A donor in a prolate valley

The masses along x, y and z are 1, 1 and 10. In effective atomic units H = ½p_x² + ½p_y² + 0.05p_z² − 1/r. Enclose E, the lowest level with L_z = m = 1 and odd parity under z → −z, in the 3D continuum.

Bounds are rounded outwards (lower ones down, upper ones up). Gaps and percentages come from the printed numbers.

Lowering every inverse mass to 0.1 leaves a Coulomb level with n = 3, so E ≥ −1/(2·0.1·3²) ≥ −0.5556. The kinetic energy contains 0.05(p_x² + p_y² + p_z²) and 0.45(p_x² + p_y²). Each can take part of the charge, as a Coulomb problem in 3 and 2 dimensions with n ≥ 3 and 3/2. Shares in the ratio 0.9 : 2.025 give E ≥ −1/5.85 ≥ −0.1710. From above, the trial function r² e^(−λr) with nℓ = 3d has ⟨H⟩ = (43/140)λ² − (1/3)λ, and λ = 0.54 gives E ≤ −0.0904.

To prove E ≥ ε, show that H − ε has no negative eigenvalue. For a share t of the kinetic energy, write H − ε = [t(p² + λ²)/2 − 1/r] + W. The bracket is diagonal in the Sturmians, which are Coulomb functions with the common exponent λ and ⟨1/r⟩ = 1. Its entries are tλn − 1, with n = radial nodes + ℓ + 1, so only the first few are negative. W is a sum of squares ‖Xψ‖². Projecting each Xψ on a few Sturmians can only lower it, and leaves a finite matrix (Bazley–Fox).

Take t = 0.1, λ = 1.7 and ε = −0.1446, so that W = 0.45(p_x² + p_y²) + 0.0001. Drop the last term, which is positive. Let c₁ to c₉ be ψ's coefficients on (nℓ) = 3d, 4d, 5d, 5g, 6d, 6g, 7d, 7g, 7i. The bracket is nonnegative on all others, and on these it gives
  −0.49c₁² − 0.32c₂² − 0.15c₃² − 0.15c₄² + 0.02c₅² + 0.02c₆² + 0.19c₇² + 0.19c₈² + 0.19c₉².
Projected on n ≤ 6, the term in p_x² + p_y² adds
  1.304(c₁ + 0.3927c₂ − 0.04160c₃ + 0.5225c₄ − 0.08151c₅ + 0.1983c₆ − 0.04076c₇ + 0.07750c₈)²
  + 1.472(c₂ + 0.4498c₃ − 0.03060c₄ − 0.2076c₅ + 0.5049c₆ − 0.1038c₇ + 0.1974c₈)²
  + 1.471(c₃ − (√6/36)c₄ + (5√6/46)c₅ − (√15/138)c₆ − (13√6/138)c₇ + 0.4388c₈)²
  + 1.523(c₄ + (6√10/215)c₆ − 0.09721c₈ + 0.6679c₉)²
  + 0.8553(c₅ − (√10/30)c₆ + (2/3)c₇ − (√55/30)c₈)²
  + 0.4981(c₆ + (√22/11)c₈ − (√770/154)c₉)²
  + 0.3825(c₇)²
  + 0.3825(c₈)²
  + 0.3825(c₉)².
The sum has the diagonal 0.814, 1.35, 1.62, 1.74, 1.05, 0.967, 1.05, 1.08, 1.27. Eliminating c₉ down to c₁ gives the pivots 1.27, 1.06, 0.950, 0.838, 0.734, 0.837, 0.764, 0.364, 0.054. With no negative pivots, E ≥ −0.1446.

Now every square is projected on n ≤ N + 1 and ℓ ≤ max ℓ + 1. The upper bound is Rayleigh–Ritz's on n ≤ N, with its own λ, and both are checked in interval arithmetic.
N | max ℓ | functions | λ | t | lower | upper | gap/binding | seconds, given λ
3 | 2 | 1 | 1.9 | 0.096 | −0.175 | −0.090 | 0.72 | 0.06
4 | 3 | 2 | 1.5 | 0.099 | −0.161 | −0.090 | 0.61 | 0.04
5 | 4 | 4 | 1.6 | 0.099 | −0.141 | −0.1084 | 0.28 | 0.04
7 | 6 | 9 | 1.6 | 0.096 | −0.1241 | −0.1145 | 0.082 | 0.04
9 | 8 | 16 | 1.2 | 0.099 | −0.1188 | −0.11649 | 0.020 | 0.05
12 | 11 | 30 | 1.2 | 0.099 | −0.11752 | −0.11714 | 0.0032 | 0.06
16 | 12 | 54 | 1.5 | 0.099 | −0.117371 | −0.117299 | 6.1e-4 | 0.06
22 | 14 | 98 | 1.5 | 0.099 | −0.1173472 | −0.1173321 | 1.3e-4 | 0.07
30 | 17 | 168 | 1.5 | 0.099 | −0.1173426 | −0.1173392 | 2.9e-5 | 0.1
42 | 21 | 310 | 1.5 | 0.099 | −0.117341373 | −0.11734121 | 1.4e-6 | 0.3
58 | 26 | 572 | 1.5 | 0.099 | −0.1173413164 | −0.1173413145 | 1.6e-8 | 0.7
The binding energy obeys 0.1173413145 ≤ −E ≤ 0.1173413164, and relative gaps use its lower end. The earlier lower bounds fall short of the best upper one by 373% (heaviest mass), 46% (split charge) and 23% (the worked projection).

At N = 30 and ε = −0.1173426, W = 0.4505(p_x² + p_y²) + 0.0005p_z² + 0.0059676. Without the term in p_x² + p_y², the bound is −0.56; without p_z², the bound is −0.11762.

Keeping only the lowest angular momenta, at N = 30 and the same λ, with t searched afresh:
max ℓ | its weight in ψ at N = 58 (uncertified) | lower | upper
2 | 0.6863 | −0.26 | −0.090
4 | 0.2390 | −0.135 | −0.1086
6 | 0.0586 | −0.1205 | −0.1147
8 | 0.0128 | −0.11796 | −0.11665
10 | 0.0027 | −0.11747 | −0.11717

The best Ritz function's moments (uncertified), with the first trial's in brackets, are ⟨1/r⟩ ≈ 0.235 (0.180), ⟨x² + y²⟩ ≈ 25.9 (27.4), ⟨z²⟩ ≈ 4.50 (20.6), ⟨p_x² + p_y²⟩ ≈ 0.180 (0.167) and ⟨p_z²⟩ ≈ 0.542 (0.125).

Other levels, bounded the same way:
sector | level | lower | upper | level − E ≥ | ≤
m = 0, even in z | 1 | −0.92240 | −0.92238 | −0.80506 | −0.80503
m = 0, odd in z | 1 | −0.39538 | −0.39535 | −0.27804 | −0.27800
m = 1, even in z | 1 | −0.17378 | −0.17377 | −0.05644 | −0.05642

The sector's lowest level of H + gp_z² is concave in g, and its slope is the mean ⟨p_z²⟩. So the chords between lower bounds at ±g and E ≤ −0.1173413145 enclose that mean.
g | lower at g | lower at −g | mean ≥ | ≤
0.01 | −0.1123679062 | −0.1233336859 | 0.49 | 0.60
0.002 | −0.1162766849 | −0.1184460461 | 0.532 | 0.553
0.0002 | −0.1172330968 | −0.1174499368 | 0.5410 | 0.5432